A lower bound from overlapping impurity models for a 12-site piece of the triangular lattice in the Hubbard model

The sites, with one orbital each, lie on a triangular grid:

 1   2
   3   4       5
 6   7   8   9  10
      11      12

The 19 nearest-neighbour bonds are 1–2–3–4, 6–7–8–9–10, 1–3, 2–4, 3–6, 3–7, 4–7, 4–8, 5–9, 5–10, 7–11, 8–11, 9–12 and 10–12. The Hamiltonian is H = −t Σ hᵢⱼ + U Σ nᵢ↑nᵢ↓, where hᵢⱼ = Σσ (c†ᵢσ cⱼσ + h.c.) hops along a bond. Here t = 1 and U = 2, so energies are in units of t.

We bound E₀, the lowest energy of this finite lattice model with 13 electrons, by writing H as small impurity models plus free electrons.

Bounds are rounded outwards (lower ones down, upper ones up). Gaps and their percentages come from the printed numbers.

The one-electron levels are −3.649, −2.665, −1.709, −0.685, 0 (twice), 0.577, 1.134, 1.371, 1.632, 1.834 and 2.161, so 13 free electrons leave an open shell, with one in the orbital at 0.577. The best determinant found gives −9.682 and a Lanczos vector of spin 1/2 over 731,808 determinants gives E₀ ≤ −10.319. The difference, 0.637, serves as the correlation energy.

Let P be the spin-summed density matrix of free electrons at a temperature τ. For τ = 1, the best of seven tried for single sites, the chemical potential is 0.45 and the occupations, each rounded from its full value, are 1.97, 1.92, 1.79, 1.52, 1.22 (×2), 0.94, 0.67, 0.57, 0.47, 0.40 and 0.31. In P, site i is tied to just one other orbital, its bath fᵢ ∝ Σ Pᵢⱼcⱼ over j ≠ i. Since 2n↑n↓ = (n − 1)² + (n − 1), we take from H, for each site, the two-orbital piece (nᵢ − 1)² − vΣσ(c†ᵢσfᵢσ + h.c.) + a(nᵢ − 1) + b(Σσ f†ᵢσfᵢσ − 1), with fᵢ normalized. What remains has no interaction, and the lowest energies of all the parts add up to a lower bound, although the fᵢ overlap. A piece's lowest energy is taken over all electron numbers. Below, fᵢ is row i of 100P, rounded and without its smallest entries, for the first of the equivalent sites; v, a and b are tuned; and the slack is the piece's mean in the symmetry-averaged trial state less its bound.

sites | fᵢ ∝ | v | a | b | energy ≥ | slack
1 | 36c₂ + 33c₃ − 8c₄ − 7c₇ − 4c₆ − 3c₈ | 0.48 | −0.73 | −0.35 | −0.6115 | 0.080
2 | 36c₁ + 33c₄ + 30c₃ − 9c₇ − 8c₆ − 4c₈ − 3c₁₁ | 0.61 | −0.59 | −0.51 | −0.8196 | 0.089
3 | 34c₆ + 33c₁ + 30c₂ + 28c₇ + 26c₄ − 9c₈ − 6c₁₁ − 2c₉ | 0.75 | −0.36 | −0.72 | −1.1025 | 0.066
4 | 33c₂ + 31c₈ + 27c₇ + 26c₃ − 9c₆ − 8c₁ − 8c₁₁ − 2c₉ | 0.57 | −0.69 | −0.44 | −0.7556 | 0.078
5, 12 | 35c₁₀ + 33c₉ − 9c₁₂ − 3c₈ | 0.41 | −0.82 | −0.27 | −0.5127 | 0.052
6 | 34c₃ + 34c₇ − 9c₄ − 8c₂ − 8c₈ − 4c₁ − 4c₁₁ | 0.47 | −0.69 | −0.34 | −0.5865 | 0.078
7 | 34c₆ + 33c₁₁ + 29c₈ + 28c₃ + 27c₄ − 9c₂ − 7c₁ − 4c₉ | 0.67 | −0.36 | −0.66 | −0.9455 | 0.074
8 | 34c₉ + 34c₁₁ + 31c₄ + 29c₇ − 9c₃ − 8c₆ − 5c₁₀ − 4c₂ − 3c₁ − 3c₅ − 3c₁₂ | 0.63 | −0.58 | −0.55 | −0.8601 | 0.117
9 | 34c₈ + 33c₅ + 33c₁₂ + 31c₁₀ − 4c₇ − 3c₁₁ − 2c₃ − 2c₄ | 0.68 | −0.63 | −0.59 | −0.9493 | 0.132
10 | 35c₅ + 35c₁₂ + 31c₉ − 5c₈ | 0.63 | −0.63 | −0.54 | −0.8622 | 0.106
11 | 34c₈ + 33c₇ − 8c₄ − 6c₃ − 4c₆ − 3c₂ − 3c₉ | 0.42 | −0.75 | −0.29 | −0.5193 | 0.115

The 12 pieces add up to at least −9.0375. H's one-body matrix less theirs has eigenvalues e = −0.152, 0.655, 0.890, 0.975, 0.979, 0.980, 0.983, 1.179, 1.369, 1.487, 1.745 and 2.092, and the remainder is Σ e(n − 1) over those orbitals, plus (U/2)(13 − 12) = 1. With 13 electrons Σ e(n − 1) is at least −3.545, so E₀ ≥ 1 − 3.545 − 9.0375 = −11.5825. The 12 pieces' slacks add up to 1.039, which is 82% of the 1.2635 between this and the upper bound.

With P unrounded, τ sets how far the baths reach. A piece can also be a bond with its baths (orthogonalized to it and each other), any one-body terms and tuned shares of U. Each bound is found and verified in about 0.2 s for sites and 1.8 s for bonds, and gaps are shares of the correlation energy.

τ | neighbours' share of Σ Pᵢⱼ², i ≠ j | E₀ ≥ from 12 sites | gap | E₀ ≥ from 19 bonds | gap
0.1 | 76% | −11.568 | 196% | −10.889 | 89%
0.2 | 78% | −11.550 | 193% | −10.876 | 87%
0.3 | 82% | −11.551 | 193% | −10.870 | 86%
0.5 | 88% | −11.587 | 199% | −10.881 | 88%
0.7 | 92% | −11.552 | 194% | −10.890 | 90%
1 | 96% | −11.522 | 189% | −10.911 | 93%
2 | 99% | −11.548 | 193% | −10.978 | 103%

Without baths, the bounds and gaps are −14.511 (658%) for sites, −13.781 (543%) for bonds and −12.073 (275%) for triples. At best, −10.870 ≤ E₀ ≤ −10.319. At other U, the best of those temperatures give:

U | best determinant | E₀ ≤ | τ | E₀ ≥ from sites | gap | τ | E₀ ≥ from bonds | gap
0.5 | −15.0265 | −15.0656 | 0.1 | −15.3616 | 757% | 0.1 | −15.1345 | 176%
1 | −13.229 | −13.388 | 0.1 | −13.963 | 362% | 0.2 | −13.579 | 120%
4 | −3.878 | −5.243 | 1 | −7.585 | 172% | 1 | −6.615 | 101%
8 | 2.680 | 1.329 | 2 | −1.886 | 238% | 2 | −0.549 | 139%